Quantum energy of scalar vibrations on the bilayer honeycomb lattice with two types of bond at T = 1/8

The infinite bilayer honeycomb lattice has sites A, B, C and D in each cell (r₁,r₂). With a bare letter meaning cell 0, the bonds of type 1 are the translates of A–B, A–C, A–C(−1,0), A–C(0,−1), B–D, B–D(−1,0) and B–D(0,−1); those of type 2 are the translates of C–D. Each site has one displacement u, with mass 1. Bonds have energy ½κ(u − u′)², with κ = 2 on type 1 and 1 on type 2. With ħ and Boltzmann's constant 1, bound W, the excess of the quantum over the classical mean energy per mode.

Bounds are rounded outwards (lower ones down, upper ones up), and the gaps between them come from the printed numbers.

W is the mean of g = T(y coth y − 1), y = 4√x, over the eigenvalues x = ω² of D, the matrix of force constants. As a sum of 2Tx/(x + ν²) over Matsubara frequencies ν, g(x) has derivatives of alternating sign. The absolute entries of D map the site weights (5, 5, 4, 4) to (74, 74, 62, 62), at most 31/2 times as much, so x ≤ 31/2.

Summing the squares in a row of Dᵏ gives the diagonal of D²ᵏ.
At A and B, D²: 8² + 4×2² = 80; D⁴: 80² + 32² + 3×30² + 3×6² + 6×4² = 10328; D⁶: 884² + 452² + 3×392² + 3×136² + 6×92² + 6×20² + 3×16² + 6×8² = 1556576; D⁸: 10328² + 6200² + 3×5016² + 3×2328² + 6×1608² + 6×616² + 3×480² + 6×240² + 3×96² + 6×48² + 6×32² + 6×16² = 255723776.
At C and D, D²: 7² + 3×2² + 1² = 62; D⁴: 62² + 3×30² + 14² + 3×6² + 6×4² = 6944; D⁶: 628² + 3×392² + 196² + 3×136² + 6×88² + 9×16² + 6×8² = 998432; D⁸: 6944² + 3×5016² + 2816² + 3×2328² + 6×1464² + 3×480² + 6×472² + 6×240² + 3×96² + 6×48² + 6×32² + 6×16² = 163170944.

For k = 0, 1, …, the moments mₖ = ⟨xᵏ⟩ begin 1, 15/2, 71, 756, 8636, 103320, 1277504, 16195680. The means of (31/2 − x)xᵏ begin 8, 181/4, 689/2, 3082, 30538, 323956.

A Gauss, Radau or Lobatto rule replaces the spectrum by a few weighted nodes with the same moments up to order K, fixing none, one or both ends of x's range as nodes. The others are the roots of a polynomial that is orthogonal under the weight which vanishes at those ends. The rule integrates a Hermite interpolant of g, whose remainder has one sign, so rules with a node at 0 give lower bounds and the others upper bounds.
K = 1: Lobatto gives (16/31) g(0) + (15/31) g(31/2), so W ≥ 0.892.
   Gauss gives g(15/2), so W ≤ 1.245.
K = 2: Radau gives (59/284) g(0) + (225/284) g(142/15), so W ≥ 1.119.
   Radau gives (256/315) g(181/32) + (59/315) g(31/2) ≈ 0.8648 + 0.3453, so W ≤ 1.211.
K = 3: Lobatto gives 0.1327 g(0) + 0.7536 g(1378/181) + 0.1137 g(31/2) ≈ 0 + 0.945 + 0.210, so W ≥ 1.155.
   Gauss, from the roots of 59x² − 894x + 2516, gives 0.5099 g(3.735) + 0.4901 g(11.42) ≈ 0.429 + 0.767, so W ≤ 1.196.
K = 4: Radau, from the roots of 629x² − 11094x + 41620, gives 0.07386 g(0) + 0.5610 g(5.413) + 0.36510 g(12.225) ≈ 0 + 0.5825 + 0.5926, so W ≥ 1.175.
   Radau, from the roots of 11335x² − 145078x + 332484, gives 0.3895 g(2.990) + 0.54958 g(9.8086) + 0.06095 g(31/2) ≈ 0.2881 + 0.7919 + 0.1124, so W ≤ 1.193.
K = 5: Lobatto, from the roots of 27707x² − 426794x + 1362156, gives 0.05351 g(0) + 0.46887 g(4.5150) + 0.43807 g(10.889) + 0.03955 g(31/2) ≈ 0 + 0.4395 + 0.6680 + 0.0729, so W ≥ 1.1804.
   Gauss, from the roots of 1537x³ − 34674x² + 216332x − 322608, gives 0.25561 g(2.1785) + 0.48954 g(7.4525) + 0.25485 g(12.929) ≈ 0.15669 + 0.60701 + 0.42632, so W ≤ 1.1901.
K = 6: Radau, from the roots of 6721x³ − 174461x² + 1348790x − 2921884, gives 0.03820 g(0) + 0.3595 g(3.639) + 0.4187 g(8.909) + 0.183558 g(13.4098) ≈ 0 + 0.2980 + 0.5725 + 0.3131, so W ≥ 1.1836.
   Radau, from the roots of 1129881x³ − 22197082x² + 116889052x − 140578512, gives 0.18546 g(1.7091) + 0.447192 g(6.20570) + 0.341176 g(11.7307) + 0.026171 g(31/2) ≈ 0.09805 + 0.50111 + 0.54162 + 0.04825, so W ≤ 1.1891.

Gaps are relative to the last row's midpoint, W ≈ 1.19, and some odd K are skipped.
K | W ≥ | W ≤ | gap/W
6 | 1.1836 | 1.1891 | 0.46%
7 | 1.1849 | 1.1883 | 0.29%
8 | 1.1858 | 1.1880 | 0.18%
10 | 1.18664 | 1.18747 | 0.070%
12 | 1.18694 | 1.18730 | 0.030%
14 | 1.18706 | 1.18722 | 0.013%
16 | 1.187113 | 1.187181 | 0.0057%
18 | 1.187134 | 1.187165 | 0.0026%
20 | 1.187143 | 1.187157 | 0.0012%
These rules and 20 exact moments took 0.2 s. The Wigner–Kirkwood series begins 5 − 2272/45 + 4096/5 − 70746112/4725 ≈ −14199, with growing terms. Over a range of T, K = 8 gives:
T | W ≥ | W ≤
1/2 | 0.842110 | 0.842114
1/4 | 1.06449 | 1.06483
1/8 | 1.1858 | 1.1880
1/16 | 1.2468 | 1.2504
1/32 | 1.2773 | 1.2817

Taking diagonal elements on C alone, with moments 1, 7, 62, 628, 6944, 81520, …, bounds its kinetic energy per coordinate: 0.6347633 ≤ ⟨p²/2m⟩ ≤ 0.6347700, where classically it is 1/16.